Ising model on the body-centred tetragonal lattice, with J₁, J₂, J₃ and J₄

The infinite body-centred tetragonal lattice consists of the integer points (x, y, z) with all three coordinates even or all odd, with metric R² = x² + y² + 3z². Each site has a spin σ = ±1, and H = Σ J σᵢσⱼ, counting each pair once, with couplings labelled by symmetry class.

class | R² | example | pairs per site
1 | 4 | (0,0,0) to (2,0,0) | 2
2 | 5 | (0,0,0) to (1,1,1) | 4
3 | 8 | (0,0,0) to (2,2,0) | 2
4 | 12 | (0,0,0) to (0,0,2) | 1

Bound the ground-state energy per site, E₀, for (J₁, J₂, J₃, J₄) = (3, −3, 1, −1), (4, 4, 3, −2), (3, −1, 2, 1), (3, 1, 1, 1) and (6, −1, 4, −3).

With spatial averages C = ⟨σᵢσⱼ⟩, the energy per site is E = 2J₁C₁ + 4J₂C₂ + 2J₃C₃ + J₄C₄. An inequality that holds in every state of a small cluster can be averaged over all the cluster's symmetry images. That makes it a linear constraint on these moments in any configuration, periodic or not. Below, a, b, c, … are the values on a cluster's sites, in order, and brackets give the classes of their pairs. Each step adds a constraint that the last optimum violates, and minimizes E again. The steps were picked from a wider search, with the final certificate known.

For (3, −3, 1, −1), E = 6C₁ − 12C₂ + 2C₃ − C₄. Term by term, E ≥ −21 at the moments (C₁, C₂, C₃, C₄) = (−1, 1, −1, 1).
On the triangle a (0,0,0), b (2,0,0), c (1,1,1) [ab in class 1; ac, bc in 2], ⟨(a+b−c)²⟩ = 3 + 2C₁ − 4C₂ ≥ 1, as the sum is odd, so L₁ = 1 + C₁ − 2C₂ ≥ 0. It was −2 at the last optimum; now linear programming gives E ≥ −9 at (−1, 0, −1, 1).
On the right triangle a (0,0,0), b (2,0,0), c (0,2,0) [ab, ac in 1; bc in 3], (a+b+c)² ≥ 1 gives L₂ = 1 + 2C₁ + C₃ ≥ 0. It was −2, but (0, 1/2, −1, 1) still reaches −9.
On (0,0,0), (2,2,0), (1,1,1) [ac, bc in 2; ab in 3], (a+b−c)² ≥ 1 gives L₃ = 1 − 2C₂ + C₃ ≥ 0. It was −1; now E ≥ −23/3 at (−1/3, 1/3, −1/3, 1).
On a (0,0,0), b (2,0,0), c (0,2,0), d (2,2,0), e (1,1,1) [ab, ac, bd, cd in 1; ae, be, ce, de in 2; ad, bc in 3], ⟨(a+b+c+d−e)²⟩ = 5 + 8C₁ − 8C₂ + 4C₃ ≥ 1, so L₄ = 1 + 2C₁ − 2C₂ + C₃ ≥ 0. It was −2/3; now E ≥ −7 at (0, 1/2, 0, 1).
The certificate is E + 7 = 4L₁ + L₃ + L₄ + (1 − C₄), in which no term is negative. From above, a search of periodic cells suggests σ = −1 only where x − y ≡ 0, 2 mod 8 (4-site cell). Per cell 4 of 8, 4 of 16, 4 of 8 and 0 of 4 pairs are antiparallel, which matches the optimum, so E₀ = −7.
Relative to the ordering energy (a uniformly random configuration’s energy minus this one’s), 7, the gap went 200%, 29%, 29%, 9.5%, 0, and dropping one constraint reopens it to 57% (L₁), 29% (L₃) or 9.5% (L₄). For general couplings the multipliers are −2J₂ − 2J₃ on L₁, J₃ − J₁ − J₂ on L₃, J₁ + J₂ + J₃ on L₄ and −J₄ on (1 − C₄). Varying J₄ alone, the proof holds for J₄ ≤ 0.

For (4, 4, 3, −2), E = 8C₁ + 16C₂ + 6C₃ − 2C₄. With L₁ to L₄, E ≥ −24 at (0, −1, −1, 1).
On the sites of L₁, (a+b+c)² ≥ 1 gives L₅ = 1 + C₁ + 2C₂ ≥ 0. It was −1; now E ≥ −16 at (0, −1/2, −1, 1).
On the sites of L₃, (a+b+c)² ≥ 1 gives L₆ = 1 + 2C₂ + C₃ ≥ 0. It was −1; now E ≥ −12 at (−1/3, −1/3, −1/3, 1).
On the sites of L₄, ⟨(a+b+c+d+e)²⟩ = 5 + 8C₁ + 8C₂ + 4C₃ ≥ 1, so L₇ = 1 + 2C₁ + 2C₂ + C₃ ≥ 0. It was −2/3; now E ≥ −10 at (0, −1/2, 0, 1).
The certificate is E + 10 = 2L₅ + 3L₆ + 3L₇ + 2(1 − C₄). Take σ = −1 only where 3x − y ≡ 0, 2 mod 8 (4-site cell). Per cell 4 of 8, 12 of 16, 4 of 8 and 0 of 4 pairs are antiparallel, which matches the optimum, so E₀ = −10.
Relative to the ordering energy, 10, the gap went 140%, 60%, 20%, 0, and dropping one constraint reopens it to 20% (L₅), 60% (L₆) or 20% (L₇). The simpler choice of σ = −1 only where x − z ≡ 0 mod 4 (2-site cell) has moments (0, 0, −1, −1), so the certificate's nonzero terms are L₅ = 1 and 1 − C₄ = 2, and it lies 2·1 + 2·2 = 6 above the lower bound.

For (3, −1, 2, 1), E = 6C₁ − 4C₂ + 4C₃ + C₄. With L₁ to L₇, E ≥ −5 at (0, 0, −1, −1).
The certificate is E + 5 = (5/2)L₄ + (1/2)L₇ + (1 + C₃) + (1 + C₄). Take σ = −1 only where x − z ≡ 0 mod 4 (2-site cell). Per cell 2 of 4, 4 of 8, 4 of 4 and 2 of 2 pairs are antiparallel, which matches the optimum, so E₀ = −5.
Relative to the ordering energy, 5, dropping one constraint reopens the gap to 13% (L₄). Dropping just L₇ costs nothing. As C₁ = (1/4)L₄ + (1/4)L₇ − (1/2)(1 + C₃), any configuration within ε of E₀ has −(1/2)ε ≤ C₁ ≤ (1/2)ε.

For (3, 1, 1, 1), E = 6C₁ + 4C₂ + 2C₃ + C₄. With L₁ to L₇, E ≥ −5 at (−1, 0, 1, −1).
The certificate is E + 5 = 2L₇ + 2(1 + C₁) + (1 + C₄). Take σ = −1 only where x + y + z ≡ 0, 1 mod 4 (4-site cell). Per cell 8 of 8, 8 of 16, 0 of 8 and 4 of 4 pairs are antiparallel, which matches the optimum, so E₀ = −5.
For general couplings the multipliers are 2J₂ on L₇, 2J₁ − 4J₂ on (1 + C₁), 2J₂ − 2J₃ on (1 − C₃) and J₄ on (1 + C₄). Varying J₄ alone, the proof holds for J₄ ≥ 0. Below 0 the structure is beaten by σ = −1 only where x − y ≡ 0 mod 4 (2-site cell), with moments (−1, 0, 1, 1).

For (6, −1, 4, −3), E = 12C₁ − 4C₂ + 8C₃ − 3C₄. With L₁ to L₇, E ≥ −11 at (0, 0, −1, 1).
The certificate is E + 11 = 4L₄ + 2L₇ + 2(1 + C₃) + 3(1 − C₄). Take σ = −1 only where y ≡ 0, 1 mod 4 (4-site cell). Per cell 4 of 8, 8 of 16, 8 of 8 and 0 of 4 pairs are antiparallel, which matches the optimum, so E₀ = −11.
As C₁ = (1/4)L₄ + (1/4)L₇ − (1/2)(1 + C₃), any configuration within ε of E₀ has −(1/4)ε ≤ C₁ ≤ (1/8)ε.

The searches whose results were kept took 0.7 s.